Ground-state positivity for the cluster model in a field on a graph of five sites and five bonds

Each site has a spin ½ with Pauli matrices X, Y, Z, and a string is a product of these. Without a trial state, bound ⟨O⟩ from below in every ground state, for
  (a) H = −2X₁Z₂ − 2Z₁X₂Z₃Z₄Z₅ − 2Z₂X₃ − 2Z₂X₄Z₅ − 2Z₂Z₄X₅ − Y₁ − Y₂ − Y₃ − Y₄ − Y₅
    O = Z₂X₃
  (b) H = −3X₁Z₂ − 3Z₁X₂Z₃Z₄Z₅ − 3Z₂X₃ − 3Z₂X₄Z₅ − 3Z₂Z₄X₅ − Y₁ − Y₂ − Y₃ − Y₄ − Y₅
    O = X₁Z₂

Lower bounds are rounded down. Percentages come from the rounded numbers as printed.

(a) No operator A can lower a ground state's energy E₀, so ⟨A†[H, A]⟩ = ⟨A†(H − E₀)A⟩ ≥ 0. Write Re for the Hermitian part. Squares have nonnegative means in any state. Take
  A₁ = Z₃ − iZ₂Y₃
    [H, A₁] = 4iZ₂Y₃ − 4Z₃ − 2X₂Y₃ − 2iX₃
    Re(A₁†[H, A₁]) = −8 + 8Z₂X₃ + 2Y₂ + 2Y₃
  A₂ = 6 − 9Z₂X₃ − 4iX₂X₃ + 4iZ₂Z₃
    A₂†A₂ = 149 − 108Z₂X₃ − 72Y₂ − 72Y₃ + 32Y₂Y₃
Let W = 36Re(A₁†[H, A₁]) + A₂†A₂, and compare it with O term by term:
operator | coefficient in W | in 180·O
Z₂X₃ | 36·8 − 108 = 180 | 180
Y₂ | 36·2 − 72 = 0 | 0
Y₃ | 36·2 − 72 = 0 | 0
Y₂Y₃ | 32 | 0
1 | 36·(−8) + 149 = −139 | 0
So 180·O = W + 139 − 32Y₂Y₃. As ⟨W⟩ ≥ 0 and no string's mean exceeds 1 in size, ⟨O⟩ ≥ (139 − 32)/180 = 107/180 ≥ 0.5944.

Numerically (uncertified) the mean is 0.969, of which the bound proves 61%.

(b) Take
  A₁ = Z₁ − iY₁Z₂
    [H, A₁] = 6iY₁Z₂ − 6Z₁ − 2iX₁ − 2Y₁X₂
    Re(A₁†[H, A₁]) = −12 + 12X₁Z₂ + 2Y₁ + 2Y₂
  A₂ = 1 − 3Y₁ − 2iZ₁Z₂ + Y₁Y₂
    A₂†A₂ = 15 − 12X₁Z₂ − 6Y₁ − 6Y₂ + 2Y₁Y₂
Let W = 3Re(A₁†[H, A₁]) + A₂†A₂:
operator | in W | in 24·O
X₁Z₂ | 3·12 − 12 = 24 | 24
Y₁ | 3·2 − 6 = 0 | 0
Y₂ | 3·2 − 6 = 0 | 0
Y₁Y₂ | 2 | 0
1 | 3·(−12) + 15 = −21 | 0
So 24·O = W + 21 − 2Y₁Y₂. Thus ⟨O⟩ ≥ (21 − 2)/24 = 19/24 ≥ 0.7916.

Numerically the mean is 0.985, of which the bound proves 80%.